The order of the levels of a Gaussian shell

In the continuum in three dimensions, H = −∇² + V(r) (ħ = 1, mass ½), with V(r) = −40e^(−(r − 1)²). A level's label starts with its number of radial nodes plus one. In what order do the lowest levels come, and how short a proof does each step have?

Bounds are rounded outwards (lower ones down, upper ones up), and each staircase's heights away from the curve that it bounds, sometimes with an extra margin. Gaps between levels come from the printed numbers.

At a fixed energy ε, the reduced radial function obeys w″ = Qw, with Q = ℓ(ℓ + 1)/r² + (V − ε). By Sturm's theorem its zeros count the sector's levels below ε, and raising Q can only remove zeros. So a staircase above Q can prove that one level is below ε, and a staircase below Q that the next is above. The table lists consecutive levels from a validated integration, with the running number of states, not counting spin. It then gives the gap to the next level, between the middles of their intervals and relative to the lower one's binding energy, a separating ε, and the fewest steps found for the two staircases, with at most 60 each and round radii.

level | E between | states | gap | ε | steps
1s | −34.00 and −33.99 | 1 | 7.2% | −32.8 | 13 + 10
1p | −31.55 and −31.54 | 4 | 12% | −30 | 13 + 5
1d | −27.70 and −27.69 | 9 | 17% | −25 | 9 + 6
1f | −22.954 and −22.953 | 16 | 2.5% | – | none found
2s | −22.391 and −22.390 | 17 | 15% | −21 | 19 + 14
2p | −18.93 and −18.92 | 20 | 6.8% | – | none found
1g | −17.64 and −17.63 | 29 | 17% | – | none found
2d | −14.64 and −14.63 | 34 | 18% | −13 | 23 + 13
1h | −11.95 and −11.94 | 45 | – | – | –

Two of these pairs of staircases are written out below. On a step of height ±k², let a be k times its length. Then y = w′/w becomes k(y + k tanh a)/(k + y tanh a) for +k², and k(y − k tan a)/(k + y tan a) for −k². w starts at zero, and the last step adds a zero if it's entered with y < −k. A wall is an infinitely high step, which starts w at zero or ends the count. Each row gives the radius where a step ends, its height (proved in interval arithmetic), a, the new y and the zeros so far. The proof itself uses unrounded a and y.

For 1s < −32.8, Q = 32.8 − 40e^(−(r − 1)²), and a staircase above Q must give at least one zero:
r | height | a | y | zeros
0.32 | 18.09 | 1.361 | 4.852 | 0
0.47 | 7.61 | 0.4138 | 3.513 | 0
0.58 | 2.6 | 0.1774 | 2.746 | 0
0.67 | −0.73 | 0.07690 | 2.148 | 0
0.75 | −3.07 | 0.1402 | 1.620 | 0
0.85 | −4.77 | 0.2184 | 0.9752 | 0
1.15 | −6.3 | 0.7530 | −1.010 | 0
1.25 | −4.77 | 0.2184 | −1.665 | 0
1.35 | −2.58 | 0.1606 | −2.314 | 0
1.45 | 0.14 | 0.03742 | −2.992 | 0
1.6 | 4.9 | 0.3320 | −4.027 | 0
1.85 | 13.38 | 0.9145 | −6.777 | 0
∞ | 32.81 | – | k ≈ 5.728 | 1

For 1p > −32.8, Q = 2/r² + 32.8 − 40e^(−(r − 1)²), and a staircase below Q must give no zeros:
r | height | a | y | zeros
0.47 | 11.64 | 1.604 | 3.700 | 0
0.62 | 3.38 | 0.2758 | 2.721 | 0
0.74 | −0.94 | 0.1163 | 1.964 | 0
0.85 | −3.55 | 0.2073 | 1.286 | 0
1.25 | −5.29 | 0.9200 | −1.000 | 0
1.35 | −3.5 | 0.1871 | −1.507 | 0
1.45 | −1.5 | 0.1225 | −1.954 | 0
1.6 | 1.08 | 0.1559 | −2.528 | 0
1.85 | 5.67 | 0.5953 | −2.900 | 0
∞ | 13.96 | – | k ≈ 3.736 | 0

For 2d < −13, Q = 6/r² + 13 − 40e^(−(r − 1)²), and a staircase above Q must give at least two zeros:
r | height | a | y | zeros
0.245 | wall | – | ∞ | 0
0.38 | 90.4 | 1.284 | 11.09 | 0
0.47 | 27.4 | 0.4711 | 6.936 | 0
0.55 | 10 | 0.2530 | 5.002 | 0
0.62 | 0.2 | 0.03130 | 3.715 | 0
0.68 | −6 | 0.1470 | 2.738 | 0
0.74 | −10.1 | 0.1907 | 1.822 | 0
0.8 | −13.4 | 0.2196 | 0.9039 | 0
0.86 | −16 | 0.2400 | −0.07100 | 0
0.94 | −18.1 | 0.3404 | −1.587 | 0
1.3 | −20 | 1.610 | 11.19 | 1
1.45 | −16.8 | 0.6148 | 2.834 | 1
1.55 | −14 | 0.3742 | 1.052 | 1
1.6 | −12.5 | 0.1768 | 0.3989 | 1
1.65 | −11 | 0.1658 | −0.1531 | 1
1.7 | −9.4 | 0.1533 | −0.6317 | 1
1.75 | −7.8 | 0.1396 | −1.058 | 1
1.8 | −6.2 | 0.1245 | −1.446 | 1
1.9 | −3.1 | 0.1761 | −2.061 | 1
2 | −0.2 | 0.04472 | −2.621 | 1
2.15 | 3.7 | 0.2885 | −3.371 | 1
2.5 | 9.8 | 1.096 | −6.234 | 1
∞ | 13.5 | – | k ≈ 3.674 | 2

For 1h > −13, Q = 30/r² + 13 − 40e^(−(r − 1)²), and a staircase below Q must give no zeros:
r | height | a | y | zeros
0.78 | 24.19 | 3.836 | 4.923 | 0
0.91 | 9.55 | 0.4017 | 3.795 | 0
1 | 2.99 | 0.1556 | 3.034 | 0
1.1 | −1.81 | 0.1345 | 2.185 | 0
1.2 | −4.6 | 0.2145 | 1.406 | 0
1.5 | −5.93 | 0.7305 | −0.5113 | 0
1.6 | −4.82 | 0.2195 | −1.056 | 0
1.7 | −3.19 | 0.1786 | −1.543 | 0
1.8 | −1.13 | 0.1063 | −1.960 | 0
1.9 | 1.16 | 0.1077 | −2.292 | 0
2.05 | 3.51 | 0.2810 | −2.676 | 0
2.35 | 6.85 | 0.7852 | −2.914 | 0
∞ | 11.96 | – | k ≈ 3.458 | 0